Free energy of the Ashkin–Teller model on the triangular lattice

The infinite triangular lattice has a site at each integer (x,y). Bonds join sites that differ by (1,0), (0,1) or (1,−1). Each site has an arrow at 0, 1, 2 or 3 right angles. δᵢⱼ is 1 for parallel arrows, oᵢⱼ is 1 for opposite ones, and both are otherwise 0. The Boltzmann weight has a factor (7/8)^δᵢⱼ · (1/2)^oᵢⱼ for each bond. Z sums these weights on a box of N sites with free boundaries. Bound p = lim (ln Z)/N, which is −βf per site.

Bounds are rounded outwards (lower ones down, upper ones up). Gaps and percentages come from the printed numbers.

The best product state found is uniform. By Gibbs–Bogoliubov, p is at least any state's entropy plus its mean log weight, here ln 4 + (3/4) ln(7/8) + (3/4) ln(1/2), so p ≥ 0.7662.

Order the sites by y, then x, and write the weight as a product of one factor W per site, which depends on that site and on a few earlier ones, its shield. Summing over the last site turns its W into a number R(shield), and so on backwards, so each site multiplies Z by between min R and max R. Moving a positive factor from some sites in one W to their translates in another leaves p unchanged, and can make R more even. Site 0 is the origin, and its shield is the first k of 1, 2, … = (−1,0), (1,−1), (0,−1), (2,−1), (3,−1), (−2,0), (4,−1), (−3,0). Shield states are listed up to rotations and reflections of all the spins together.

With nothing moved, only the sites that interact with site 0 matter.
W = (7/8)^(δ₀₁ + δ₀₂ + δ₀₃) · (1/2)^(o₀₁ + o₀₂ + o₀₃), so R(000) = 343/512 + 2 + 1/8 = 1431/512, R(001) = R(010) = R(011) = 49/64 + 7/8 + 1/4 + 1/2 = 153/64, R(002) = R(020) = R(022) = 49/128 + 2 + 7/32 = 333/128, R(012) = R(013) = R(021) = 2×7/16 + 7/8 + 1/2 = 9/4.
Hence 9/4 ≤ e^p ≤ 1431/512, and 0.810 ≤ p ≤ 1.028.

At k = 3, move factors from 1,3 to 0,2 and 2,3 to 0,1.
W = (7/8)^(δ₀₁ + δ₀₂ + δ₀₃) · (1/2)^(o₀₁ + o₀₂ + o₀₃) · (11/10)^(δ₀₁ + δ₀₂ − δ₁₃ − δ₂₃) · (34/33)^(o₀₁ + o₀₂ − o₁₃ − o₂₃), so R(000) = 2.432, R(001) = 0.9264 + 0.8750 + 0.2654 + 0.5000 ≈ 2.567, R(002) = 2.539, R(010) = R(011) = 2.343, R(012) = R(013) = 0.467 + 0.934 + 0.438 + 0.500 = 2.339, R(020) = R(022) = 2.366, R(021) = 2.367.
Hence, rounding outwards, 2.338 ≤ e^p ≤ 2.567, and 0.849 ≤ p ≤ 0.943.

At k = 4, move factors from 1,2 to 0,4; 1,3 to 0,2 and 2,3 to 0,1.
W = (7/8)^(δ₀₁ + δ₀₂ + δ₀₃) · (1/2)^(o₀₁ + o₀₂ + o₀₃) · (17/16)^(δ₀₄ − δ₁₂) · (13/12)^(δ₀₁ + δ₀₂ − δ₁₃ − δ₂₃) · (33/32)^(o₀₁ + o₀₂ − o₁₃ − o₂₃). The 36 sums run from R(0122) = 0.460 + 0.919 + 0.465 + 0.500 = 2.344 to R(0201) = 0.383 + 0.951 + 0.219 + 0.895 = 2.448.
Hence, rounding outwards, 2.343 ≤ e^p ≤ 2.448, and 0.851 ≤ p ≤ 0.896.

Next, arbitrary moved factors are optimized for each side separately, the lower one by a local search. The upper bound is then the Markov entropy decomposition, which replaces the entropy per site by that of a site given its shield. Gaps are relative to Δ = p − 0.7663, the gain over uniformly random states, which is 0.107 at the midpoint of the best bounds.
k | shield states | p ≥ | p ≤ | gap/Δ | time
3 | 10 | 0.850 | 0.925 | 70% | 0.07 s
4 | 36 | 0.865 | 0.880 | 14% | 0.09 s
5 | 136 | 0.866 | 0.878 | 11% | 0.1 s
6 | 528 | 0.8725 | 0.8746 | 2.0% | 0.3 s
7 | 2,080 | 0.8728 | 0.8745 | 1.6% | 1 s
8 | 8,256 | 0.87330 | 0.87360 | 0.28% | 21 s

Adding (−2,0) at k = 6 divides the gap by 5.7, while adding (3,−1) at k = 5 removes 20% of it. The Bethe approximation, 0.8766, lies 2.8% of Δ above the best upper bound. At k = 6, the upper bound is 1.028 with nothing moved, no better with one-site factors, 0.8817 with pairs, 0.8750 with triples and 0.8746 with four-site factors, as with all factors.

The local distribution that attains the k = 8 upper bound has, uncertified, ⟨δᵢⱼ⟩ = 0.290 and ⟨oᵢⱼ⟩ = 0.146, against 0.250 and 0.250 in the product state. With the weight (1/2)^(oᵢⱼ) changed to w^(oᵢⱼ), the bounds on p are these.
w | product state ≥ | k = 6 ≥ | k = 6 ≤
1/5 | 0.505 | 0.600 | 0.647
1/3 | 0.558 | 0.724 | 0.737
2/5 | 0.617 | 0.7836 | 0.7896
1/2 | 0.766 | 0.8725 | 0.8746
3/5 | 0.903 | 0.96051 | 0.96123
2/3 | 0.982 | 1.01828 | 1.01865
4/5 | 1.118 | 1.130838 | 1.130919